Checking a proposed bound for an Ising–XXZ model on a star with four arms

Each site has a spin ½ with Pauli matrices X, Y, Z, and a string is a product of these. A bound on the lowest eigenvalue E₀ is claimed by adding the numbered lines. Is the proof sound, and is the claim true?
  (a) H = Z₁Z₂ + Z₁Z₃ + Z₁Z₄ + Z₁Z₅ + 4X₁X₅ + 4Y₁Y₅
    (1) Z₁Z₂ ≥ −1
    (2) Z₁Z₃ + 4X₁X₅ + 4Y₁Y₅ ≥ −√33, as these anticommute
    (3) Z₁Z₄ ≥ −1
    (4) Z₁Z₅ ≥ −1
    Claim: E₀ ≥ −3 − √33
  (b) H = Z₁Z₂ + Z₁Z₃ + Z₁Z₄ + Z₁Z₅ + X₁X₃ + Y₁Y₃
    (1) Z₁Z₂ + X₁X₃ + Z₁Z₄ ≥ −√3, as these anticommute
    (2) Z₁Z₃ ≥ −1
    (3) Y₁Y₃ + Z₁Z₅ ≥ −√2, as these anticommute
    Claim: E₀ ≥ −1 − √2 − √3
  (c) H = Z₁Z₂ + Z₁Z₃ + Z₁Z₄ + Z₁Z₅ + 2X₁X₂ + 2Y₁Y₂
    (1) 2X₁X₂ + Z₁Z₃ + Z₁Z₅ ≥ −√6, as these anticommute
    (2) Z₁Z₂ ≥ −1
    (3) 2Y₁Y₂ + Z₁Z₄ ≥ −√5, as these anticommute
    Claim: E₀ ≥ −1 − √5 − √6
  (d) H = 3Z₁Z₂ + 3Z₁Z₃ + 3Z₁Z₄ + 3Z₁Z₅ + 4X₁X₂ + 4Y₁Y₂
    (1) 4X₁X₂ + 3Z₁Z₃ ≥ −5, as these anticommute
    (2) 3Z₁Z₂ ≥ −3
    (3) 4Y₁Y₂ + 3Z₁Z₄ ≥ −5, as these anticommute
    (4) 3Z₁Z₅ ≥ −3
    Claim: E₀ ≥ −16

Proved bounds are rounded outwards (lower ones down, upper ones up). Percentages come from the rounded numbers as printed.

(a) Line by line:
(1) (Z₁Z₂)² = 1, so the minimum is −1.
(2) X₁X₅ and Y₁Y₅ commute, and leave the cross term 2(4X₁X₅)(4Y₁Y₅) = −32Z₁Z₅. The square is 33 − 32Z₁Z₅, so the minimum is −√65, not −√33.
(3) (Z₁Z₄)² = 1, so the minimum is −1.
(4) (Z₁Z₅)² = 1, so the minimum is −1.
The left sides add up to H. With line (2) corrected, the argument proves only E₀ ≥ −1 − √65 − 1 − 1 = −3 − √65 ≥ −11.0623, against the claimed −3 − √33 ≈ −8.7446.

For an upper bound, take these blocks side by side (unnormalized, with Z = 1 on ↑):
  2|↑↑↓⟩ − 3|↓↑↑⟩ on sites 1, 3 and 5, with ⟨Z₁⟩ = ⟨Z₁Z₃⟩ = −5/13, ⟨X₁X₅⟩ = ⟨Y₁Y₅⟩ = −12/13, ⟨Z₁Z₅⟩ = −1
  |↑⟩ on site 2, with ⟨Z₂⟩ = 1
  |↑⟩ on site 4, with ⟨Z₄⟩ = 1
A term's mean is the product of its parts' means in the blocks. This gives ⟨H⟩ = −5/13 − 5/13 − 5/13 − 1 + 4·(−12/13) + 4·(−12/13) = −124/13 ≤ −9.5384. That is below the claimed bound, so the claim is false.

Hence −11.0623 ≤ E₀ ≤ −9.5384, a gap of 16% of the trial energy's depth below the spectrum's mean (at 0). Numerically (uncertified) E₀ ≈ −9.5440, so the lower bound has over 99% of the slack.

(b) Line by line:
(1) Z₁Z₂ and Z₁Z₄ commute, and leave the cross term 2(Z₁Z₂)(Z₁Z₄) = 2Z₂Z₄. The square is 3 + 2Z₂Z₄, so the minimum is −√5, not −√3.
(2) (Z₁Z₃)² = 1, so the minimum is −1.
(3) (Y₁Y₃ + Z₁Z₅)² = 2, so the minimum is −√2.
The left sides add up to H. With line (1) corrected, the argument proves only E₀ ≥ −√5 − 1 − √2 = −1 − √2 − √5 ≥ −4.6503, against the claimed −1 − √2 − √3 ≈ −4.1463.

For an upper bound, take these blocks side by side:
  |↑↓↑⟩ − 3|↓↑↑⟩ on sites 1, 3 and 4, with ⟨Z₁⟩ = ⟨Z₁Z₄⟩ = −4/5, ⟨X₁X₃⟩ = ⟨Y₁Y₃⟩ = −3/5, ⟨Z₁Z₃⟩ = −1
  |↑⟩ on site 2, with ⟨Z₂⟩ = 1
  |↑⟩ on site 5, with ⟨Z₅⟩ = 1
This gives ⟨H⟩ = −4/5 − 1 − 4/5 − 4/5 − 3/5 − 3/5 = −23/5 = −4.6. That is below the claimed bound, so the claim is false.

Hence −4.6503 ≤ E₀ ≤ −4.6, a gap of 1.1% of the trial energy's depth below the spectrum's mean (at 0). Numerically E₀ ≈ −4.6056, so the lower bound has 89% of the slack.

(c) Line by line:
(1) Z₁Z₃ and Z₁Z₅ commute, and leave the cross term 2(Z₁Z₃)(Z₁Z₅) = 2Z₃Z₅. The square is 6 + 2Z₃Z₅, so the minimum is −2√2, not −√6.
(2) (Z₁Z₂)² = 1, so the minimum is −1.
(3) (2Y₁Y₂ + Z₁Z₄)² = 5, so the minimum is −√5.
The left sides add up to H. With line (1) corrected, the argument proves only E₀ ≥ −2√2 − 1 − √5 = −1 − 2√2 − √5 ≥ −6.0645, against the claimed −1 − √5 − √6 ≈ −5.6856.

For an upper bound, take these blocks side by side:
  |↑↓↑⟩ − 2|↓↑↑⟩ on sites 1, 2 and 3, with ⟨Z₁⟩ = ⟨Z₁Z₃⟩ = −3/5, ⟨X₁X₂⟩ = ⟨Y₁Y₂⟩ = −4/5, ⟨Z₁Z₂⟩ = −1
  |↑⟩ on site 4, with ⟨Z₄⟩ = 1
  |↑⟩ on site 5, with ⟨Z₅⟩ = 1
This gives ⟨H⟩ = −1 − 3/5 − 3/5 − 3/5 + 2·(−4/5) + 2·(−4/5) = −6. That is below the claimed bound, so the claim is false.

Hence −6.0645 ≤ E₀ ≤ −6, a gap of 1.1% of the trial energy's depth below the spectrum's mean (at 0). Numerically E₀ ≈ −6.0000, so the lower bound has all of the slack.

(d) Line by line:
(1) (4X₁X₂ + 3Z₁Z₃)² = 25, so the minimum is −5.
(2) (3Z₁Z₂)² = 9, so the minimum is −3.
(3) (4Y₁Y₂ + 3Z₁Z₄)² = 25, so the minimum is −5.
(4) (3Z₁Z₅)² = 9, so the minimum is −3.
The left sides add up to H. So the proof is sound, and E₀ ≥ −16.

For an upper bound, take these blocks side by side:
  2|↑↓↑⟩ − 5|↓↑↑⟩ on sites 1, 2 and 3, with ⟨Z₁⟩ = ⟨Z₁Z₃⟩ = −21/29, ⟨X₁X₂⟩ = ⟨Y₁Y₂⟩ = −20/29, ⟨Z₁Z₂⟩ = −1
  |↑⟩ on site 4, with ⟨Z₄⟩ = 1
  |↑⟩ on site 5, with ⟨Z₅⟩ = 1
This gives ⟨H⟩ = 3·(−1) + 3·(−21/29) + 3·(−21/29) + 3·(−21/29) + 4·(−20/29) + 4·(−20/29) = −436/29 ≤ −15.0344.

Hence −16 ≤ E₀ ≤ −15.0344, a gap of 6.4% of the trial energy's depth below the spectrum's mean (at 0). Numerically E₀ ≈ −15.0416, so the lower bound has over 99% of the slack.